Consistent marginals for the spin-½ Heisenberg two-leg ladder with four-spin exchange

Each cell n ∈ ℤ has spins aₙ and bₙ of length ½ (ħ = 1), and

H = Σₙ [aₙ·aₙ₊₁ + bₙ·bₙ₊₁ + 0.5 aₙ·bₙ + (aₙ·aₙ₊₁)(bₙ·bₙ₊₁)].

Bound the ground-state energy per cell, e, by requiring a cluster's density matrix to look translation invariant.

Gaps and percentages come from the printed, rounded numbers, unless stated otherwise.

On the consecutive sites a₁, b₁, a₂, b₂, a₃, b₃, a₄ (written a₁…a₄), sharing each term equally among its copies gives

K = (1/3) (a₁·a₂ + a₂·a₃ + a₃·a₄) + (1/2) [b₁·b₂ + b₂·b₃ + (a₁·a₂)(b₁·b₂) + (a₂·a₃)(b₂·b₃)] + (1/6) (a₁·b₁ + a₂·b₂ + a₃·b₃),

whose translates add up to H. The sectors of K begin at −0.9430002 for total spin ½ (14 multiplets), −0.805 for 3/2 (14), −0.363 for 5/2 (6) and 0.6875 for 7/2 (1). So e ≥ −0.94301 (bounds are verified and rounded outwards). Averaged over translations, the true state has the same reduced density matrix (marginal) on a₁…a₃ and a₂…a₄, and minimizing ⟨K⟩ under that condition raises the bound to −0.8566. To see what matters, each row below requires one more operator to have the same mean on all its copies in the cluster. Each was picked for its gain and simplicity, from up to 13 tried at that step.

operator | copies' means in the previous optimal density matrix | e ≥ | part of the full gain so far | lost if only this row is dropped (from unrounded values)
aₙ·aₙ₊₁ | −0.53, −0.05, −0.73 | −0.8693 | 85% | 58%
bₙ·aₙ₊₁ | 0.203, 0.164, 0.179 | −0.8611 | 95% | 0.9%
aₙ·bₙ | −0.253, −0.188, −0.241 | −0.8594 | 97% | 1%
(aₙ·aₙ₊₂)(aₙ₊₁·bₙ₊₁) | −0.035, −0.043 | −0.8584 | 98% | 1%
(aₙ·aₙ₊₁)(bₙ₊₁·aₙ₊₂) | −0.097, −0.091 | −0.8579 | 98% | 0.5%

The multipliers of these conditions add terms that cancel between translates. Rounded, they give the certificate

K′ = 0.35 a₁·a₂ + 0.45 a₂·a₃ + 0.2 a₃·a₄ + 0.5 b₁·b₂ + 0.5 b₂·b₃ + 0.1 a₁·b₁ + 0.2 a₂·b₂ + 0.2 a₃·b₃ + 0.5 (a₁·a₂)(b₁·b₂) + 0.5 (a₂·a₃)(b₂·b₃) + 0.15 b₁·a₂ − 0.25 b₂·a₃ + 0.1 b₃·a₄ + 0.2 (a₁·a₃)(a₂·b₂) − 0.2 (a₂·a₄)(a₃·b₃) − 0.15 (a₁·a₂)(b₂·a₃) + 0.15 (a₂·a₃)(b₃·a₄).

The sectors of K′ begin at −0.8627 for total spin ½, −0.807 for 3/2, −0.408 for 5/2 and 0.6875 for 7/2. So e ≥ −0.8627. The last row's −0.8579 uses the multipliers before rounding, and the full −0.8566 uses all the conditions, in separate certificates.

Matrix-product states of bond dimension χ give e ≤ −0.680 (χ = 2), −0.795 (χ = 4), −0.806 (χ = 8), −0.809 (χ = 16) and −0.810 (χ = 32). The best product state found has −0.563, so the correlation energy is about 0.247. The table's three lower bounds impose no condition, equal means for the terms of H, and equal marginals. The gap from the third to −0.810 is given relative to the correlation energy.

best cluster tried of each length | states | no condition | terms of H | marginals | gap | time
a₁…b₂ | 16 | −0.974 | −0.974 | −0.974 | 66% | 0.04 s
a₁…a₃ | 32 | −1.167 | −0.919 | −0.918 | 44% | 0.05 s
b₁…a₄ | 64 | −1.006 | −0.867 | −0.866 | 23% | 0.05 s
a₁…a₄ | 128 | −0.94301 | −0.862 | −0.8566 | 19% | 0.08 s
a₁…b₄ | 256 | −0.866 | −0.852 | −0.852 | 17% | 0.1 s
a₁…a₅ | 512 | −0.920 | −0.842 | −0.837 | 11% | 0.2 s
b₁…a₆ | 1024 | −0.919 | −0.835 | −0.829 | 7.7% | 0.5 s
a₁…a₆ | 2048 | −0.887 | −0.832 | −0.829 | 7.7% | 6 s

Hence −0.829 ≤ e ≤ −0.810. The lower bound comes from the marginals on b₁…a₆, by a separate certificate that is not printed. On a₁…a₆, operators outside H close 14% of the gap left at −0.832.

uncertified mean | optimum on 7 spins | on 11 | trial state
aₙ·aₙ₊₁ | −0.447 | −0.415 | −0.395
bₙ·bₙ₊₁ | −0.447 | −0.415 | −0.395
aₙ·bₙ | −0.207 | −0.206 | −0.194
(aₙ·aₙ₊₁)(bₙ·bₙ₊₁) | 0.140 | 0.105 | 0.077
bₙ·aₙ₊₁ | 0.180 | 0.174 | 0.163
(aₙ·aₙ₊₂)(aₙ₊₁·bₙ₊₁) | −0.034 | −0.044 | −0.041
(aₙ·aₙ₊₁)(bₙ₊₁·aₙ₊₂) | −0.094 | −0.082 | −0.076

The optimum has entropy 1.00 bits on a₁…a₄ but 2.12 on a₁…a₃, a drop that no translation-invariant state can have. On a₁…a₆ the drop is 1.2 bits.

With coefficient g on O = (aₙ·aₙ₊₁)(bₙ·bₙ₊₁), equal marginals within a₁…a₅ and freshly optimized trial states with χ ≤ 16 give:

g | e ≥ | e ≤ | product state | gap | ⟨O⟩ at the optimum | in the trial state
0.25 | −0.961 | −0.915 | −0.609 | 15% | 0.203 | 0.198
0.5 | −0.913 | −0.870 | −0.594 | 16% | 0.181 | 0.164
1 | −0.837 | −0.809 | −0.563 | 11% | 0.117 | 0.076
1.5 | −0.7978 | −0.7931 | −0.5313 | 1.8% | 0.001 | −0.008
2 | −0.861 | −0.815 | −0.500 | 15% | −0.144 | −0.077